Two electrons in B₃H₃¹⁶⁺, with neighbouring nuclei 0.4 bohr apart

Nuclei of charges 5, 5, 5, 1, 1 and 1 are fixed on one triangle and then the other of a right prism with all edges 0.4 bohr. In atomic units and in the continuum, an electron has h = −∇²/2 − Σ Zₖ/rₖ. Bound the lowest level E of H = h₁ + h₂ + 1/r₁₂.

Final and intermediate bounds are rounded outwards (lower ones down, upper ones up). Gaps come from the printed bounds.

1. The united atom. Sharing the kinetic energy and the repulsion as 5/18, 5/18, 5/18, 1/18, 1/18, 1/18 makes H an average of ions of charge 18. Their bare ground state has ⟨r₁₂⟩ = 35/288, so Bazley's projection gives E ≥ −324 + min(288/35, 243/2) = −11052/35 ≥ −315.78.

2. The two lowest levels e₁ and e₂ of h. With K = (κ² − ∇²)/2, each 1/rₖ is K/κ on e^(−κrₖ) and at most K/(2κ) on its K-orthogonal complement (Coulomb Sturmians). In K's inner product their normalized overlap is S = (1 + κd)e^(−κd) at distance d. So h's nth level is at least −κ²/2 if Σ Zₖ + λₙ ≤ 2κ, where λₙ is the nth largest eigenvalue of SₖₗZₗ.
At κ = 11.8, S is at most 0.0510 (d = 0.4) and 0.0097 (d = 0.4√2), and λ₁ is at most the largest row sum with the weights 1, 1, 1, 0.08, 0.08, 0.08:
nuclei 1, 2 and 3: 5 + 10.08·0.0510 + 0.16·0.0097 ≤ 5.516
nuclei 4, 5 and 6: 1 + (5.16·0.0510 + 10·0.0097)/0.08 = 5.502
As 18 + 5.516 ≤ 2·11.8, e₁ ≥ −11.8²/2 = −69.62.
At κ = 11.5, S, rounded up by less than 0.001, is 0.057 and 0.012, and by interlacing λ₂ is at most the largest absolute row sum after subtracting 0.056 from every S:
nuclei 1, 2 and 3: 5·0.944 + 11·0.001 + 2·0.045 = 4.821
nuclei 4, 5 and 6: 0.944 + 7·0.001 + 10·0.045 = 1.401
As 18 + 4.821 ≤ 2·11.5, e₂ ≥ −66.13. Without repulsion, E ≥ −2·69.62 = −139.24.

3. Projecting on the unknown orbital. With Δ = e₂ − e₁, the dipole sum rule limits each coordinate's variance in h's ground state to 1/(2Δ), so ⟨r₁₂⟩ ≤ √(3/Δ) for two electrons in it. Bazley's bound 2e₁ + min(√(Δ/3), Δ) rises with both levels, so their lower bounds may stand in.
E ≥ −2·69.62 + min(√(3.49/3), 3.49) ≥ −138.17.

4. A trial state. Put both electrons in (1 + s)e^(−s) at the centre of charge, with s = 7.5r. Its kinetic energy is (3/14)·7.5², its self-repulsion is (5373/12544)·7.5, and its potential is 7.5·v(s), with v = 1/s − (1/s + 19/14 + 5s/7 + s²/7)e^(−2s).
Charge 15 at distance 0.4√(13/36): s ≤ 1.8028 and v ≥ 0.45514.
Charge 3 at distance 0.4√(37/36): s ≤ 3.0414 and v ≥ 0.31697.
So E ≤ (3/7)·7.5² − 15·(15·0.45514 + 3·0.31697) + (5373/12544)·7.5 ≤ −89.35.

Result: −138.17 ≤ E ≤ −89.35. Relative to the trial state's total binding, 89.35, the gaps are 253% (united atom), 55.8% (no repulsion) and 54.6% (sum rule). A Gaussian basis gives e₁ ≈ −49.33 and e₂ ≈ −33.72 (uncertified), with which step 3 would give −96.38.